Twelve spin-polarized electrons on Haldane's sphere at 2l = 21 with V₃ repulsion

N = 12 spin-polarized electrons share the 22 orbitals of one Landau level on a sphere, a finite shell with l = 21/2. That is the value 2l = (5/3) N + 1 of Jain's ν = 3/5 state. With n_m the number of pairs of angular momentum 2l − m (m odd), and Haldane's pseudopotentials V_m as coefficients,
H = n₃.
Bound the ground-state energy E.

Bounds are rounded outwards (lower ones down, upper ones up), and the certificate's constant down. Gaps come from the printed numbers.

The 11 numbers n_m ≥ 0 sum to 66. Spread evenly over the pair states they give 10.57, the mean energy of all 646,646 states. The occupations 1110000000011111111100 of the L_z orbitals give E ≤ 7.81. An unrestricted determinant (0.2 s) gives E ≤ 7.63. The best vector in 16,660 occupation states (2 s) gives E ≤ 6.51. Gaps to the best upper bound are given as shares of the 4.06 gained below that mean.

Minimizing ⟨H⟩ over mean n_m, under conditions that every state obeys, bounds E from below. The rank-k density multipole has the square G_k = 12 + 2 Σ R_k(m) n_m ≥ 0, where the 6j symbol in R_k(m) = 22(−1)^m{21/2 21/2 21−m; 21/2 21/2 k} makes it a polynomial in x = (21 − m)(22 − m)/241.5 − 1: R₁ = x, R₂ = (483 x² + 2 x − 161)/320. The ten holes form h_m = n_m − (1/11) w_m ≥ 0 pairs in a channel of w_m states, so n₁ ≥ 41/11, n₃ ≥ 37/11, n₅ ≥ 3 and so on.
The G_k with k ≤ 10 leave the bound at the trivial 0.
Each row gives the bound, and the multipole that its minimum violates most, both from unrounded n_m.
conditions | E ≥ | gap | worst multipole | time
G_k, k ≤ 10 | 0.00 | 160% | G₁₂ = −8.6 | 4 ms
G_k, k ≤ 12 | 0.23 | 155% | G₁₇ = −0.43 | 4 ms
G_k, k ≤ 16 | 0.23 | 155% | G₁₇ = −0.43 | 5 ms
G_k, k ≤ 20 | 0.32 | 152% | all ≥ 0 | 4 ms
all G_k, holes | 3.36 | 78% | all ≥ 0 | 7 ms

A rounded certificate for the full linear program subtracts
h₃
from H, leaving the constant 3.3636 and pair energies ≥ 0.0000. So E ≥ 0 + 3.3636 ≥ 3.36. The best trial state's excess of 3.15 over that sits, by unrounded values, in h₃ (100%).

For cubic O, O†O + OO† has no three-body part, so it constrains the n_m too. Its positivity for O = a†a†a† (T1: 27 blocks up to 4×4, 50 ms) gives 4.73 (gap 44%). Adding O = a†a†a (T2: 31 blocks up to 11×11, 0.1 s) gives 5.47 (gap 26%). In all, 5.47 ≤ E ≤ 6.51, with the lower bound from the run with T2, whose own certificate isn't printed.

The mean n_m for m ≤ 19 at each optimum, and the structure factor from all the unrounded n_m (uncertified):
m | x | spread evenly | linear program | + T1, T2 | best trial
1 | 0.74 | 11.71 | 11.85 | 10.83 | 10.91
3 | 0.42 | 10.57 | 3.36 | 5.48 | 6.50
5 | 0.13 | 9.43 | 12.09 | 13.41 | 12.25
7 | −0.13 | 8.29 | 9.56 | 7.40 | 7.62
9 | −0.35 | 7.14 | 12.41 | 10.10 | 9.62
11 | −0.54 | 6.00 | 6.62 | 7.16 | 6.71
13 | −0.70 | 4.86 | 1.55 | 4.16 | 4.66
15 | −0.83 | 3.71 | 6.31 | 3.78 | 3.98
17 | −0.92 | 2.57 | 0.82 | 2.48 | 2.31
19 | −0.98 | 1.43 | 1.34 | 1.04 | 1.18
G_k/12 for k = 1, …, 12, linear program: 0, 0, 1.41, 0.88, 0, 0, 0.48, 0.27, 0.91, 1.37, 0.41, 0.60.
+ T1, T2: 0.01, 0.10, 1.06, 0.74, 0.42, 0.28, 0.24, 0.36, 1.05, 1.04, 0.56, 0.33.
Best trial: 0.03, 0.23, 0.95, 0.67, 0.44, 0.33, 0.30, 0.43, 0.86, 0.96, 0.54, 0.37.

With the same H and other fluxes:
2l | E ≥ | E ≤
19 | 7.04 | 8.13
20 | 6.19 | 7.06
21 | 5.47 | 6.51
22 | 4.79 | 5.85
The cusp E(20) + E(22) − 2E(21) lies between −2.04 and 1.97, which leaves its sign open.